Thermal correlation of the spin-½ XY ferromagnet on the Lieb lattice at T = 5

The infinite Lieb lattice has sites A, B and C in each cell (x,y). The bonds are A–B, A–B(−1,0), A–C, A–C(0,−1) and their translates, where a bare letter means cell 0. Each site has Pauli matrices X, Y, Z, and H is the sum of −XᵢXⱼ − YᵢYⱼ over bonds. Bound ⟨X₁X₂⟩, where spin 1 is on A and spin 2 is on B, in any equilibrium state at temperature T = 5 that has all of H's symmetries.

Bounds are rounded outwards (lower ones down, upper ones up), unless marked "about". Gaps come from the printed numbers.

In equilibrium no local operator a can lower the free energy, which gives the energy–entropy balance ⟨a†[H,a]⟩/T ≥ ⟨a†a⟩ ln(⟨a†a⟩/⟨aa†⟩). The right side is convex, and so at least its tangent (1 + t)⟨a†a⟩ − c⟨aa†⟩ whenever c ≥ eᵗ.

Number the nearby sites 3 = B(−1,0), 4 = C, 5 = C(0,−1), 6 = A(1,0). Then [H, X₁] = 2iZ₁Y₂ + 2iZ₁Y₃ + 2iZ₁Y₄ + 2iZ₁Y₅ and [H, Z₁] = 2iY₁X₂ − 2iX₁Y₂ + 2iY₁X₃ − 2iX₁Y₃ + 2iY₁X₄ − 2iX₁Y₄ + 2iY₁X₅ − 2iX₁Y₅, and so on. Symmetry, with complex conjugation, reduces the averages needed below to m₁ = ⟨X₁X₂⟩, m₂ = ⟨Z₁Z₂⟩, m₃ = ⟨X₁X₆⟩, m₄ = ⟨X₂X₃⟩ and m₅ = ⟨X₂X₄⟩. Each inequality is scaled to whole numbers.

For a lower bound:
a = X₁X₂ + Y₁Y₂ − Z₁Z₂ has ⟨a†a⟩ = 3 + 4m₁ − 2m₂, ⟨aa†⟩ = 3 + 4m₁ − 2m₂ and ⟨a†[H,a]⟩ = 32m₁ + 8m₃ + 8m₄ + 16m₅, and with t = 0, c = 1 gives 4m₁ + m₃ + m₄ + 2m₅ ≥ 0.
a = X₂ + X₁ − iY₁Z₂ − iZ₁Y₂ has ⟨a†a⟩ = 4 + 4m₂, ⟨aa†⟩ = 4 + 8m₁ − 4m₂ and ⟨a†[H,a]⟩ = −8 + 32m₁ − 8m₂, and with t = −1/8, c = 23/26 gives −203 + 1752m₁ − 1123m₂ ≥ 0.
a = Z₂ − iX₁Y₂ + iY₁X₂ − Z₁ has ⟨a†a⟩ = 4 − 8m₁ − 4m₂, ⟨aa†⟩ = 4 + 8m₁ − 4m₂ and ⟨a†[H,a]⟩ = −16 + 64m₁ + 16m₂ − 8m₃ − 8m₄ − 16m₅, and with t = −1/4, c = 11/14 gives −107 + 878m₁ + 107m₂ − 56m₃ − 56m₄ − 112m₅ ≥ 0.
Added with weights 533, 1, 10, these make −1273 + 12664m₁ − 53m₂ − 27m₃ − 27m₄ − 54m₅ ≥ 0. As no m exceeds 1 in size, m₁ ≥ 139/1583, about 0.088.

For an upper bound:
a = X₁X₂ + Y₁Y₂ + Z₁Z₂ has ⟨a†a⟩ = 3 − 4m₁ − 2m₂, ⟨aa†⟩ = 3 − 4m₁ − 2m₂ and ⟨a†[H,a]⟩ = 32m₁ − 8m₃ − 8m₄ − 16m₅, and with t = 0, c = 1 gives 4m₁ − m₃ − m₄ − 2m₅ ≥ 0.
a = X₂ + X₁ + iY₁Z₂ + iZ₁Y₂ has ⟨a†a⟩ = 4 + 8m₁ − 4m₂, ⟨aa†⟩ = 4 + 4m₂ and ⟨a†[H,a]⟩ = 8 + 48m₁ − 8m₂ + 8m₃ + 8m₄ + 16m₅, and with t = 1, c = 11/4 gives 23 − 32m₁ + 87m₂ + 8m₃ + 8m₄ + 16m₅ ≥ 0.
a = Z₂ + iX₁Y₂ − iY₁X₂ − Z₁ has ⟨a†a⟩ = 4 + 8m₁ − 4m₂, ⟨aa†⟩ = 4 − 8m₁ − 4m₂ and ⟨a†[H,a]⟩ = 16 + 64m₁ − 16m₂ + 8m₃ + 8m₄ + 16m₅, and with t = 3/2, c = 9/2 gives 7 − 27m₁ − 7m₂ + m₃ + m₄ + 2m₅ ≥ 0.
Added with weights 21, 1, 13, these make 114 − 299m₁ − 4m₂ ≥ 0. As no m exceeds 1 in size, m₁ ≤ 118/299, about 0.395.

Imposing this for every a on k connected sites, at 12 equally spaced t up to ±1.375, with stationarity and positive density matrices on k + 1 sites, is a semidefinite program. Gaps are relative to a 14-site cluster's uncertified 0.19.
k | shapes of k sites | unknown averages | m₁ ≥ | m₁ ≤ | gap | time
1 | 2 | 2 | −0.003 | 1.000 | 528% | 0.1 s
2 | 1 | 8 | 0.100 | 0.370 | 142% | 0.1 s
3 | 3 | 42 | 0.135 | 0.277 | 75% | 1 s

At k = 3, the range is [−0.620, 0.620] without the balance inequalities, [0.135, 0.620] with only the negative t, [0.111, 0.277] with only the positive t, and [0.132, 0.283] with four t up to ±1.125. Leaving out stationarity gives [0.135, 0.279]. At other temperatures, with the t spaced to suit, it is [0.046, 0.055] at T = 20, [0.083, 0.119] at T = 10, [0.184, 0.547] at T = 5/2 and [0.218, 0.614] at T = 5/4.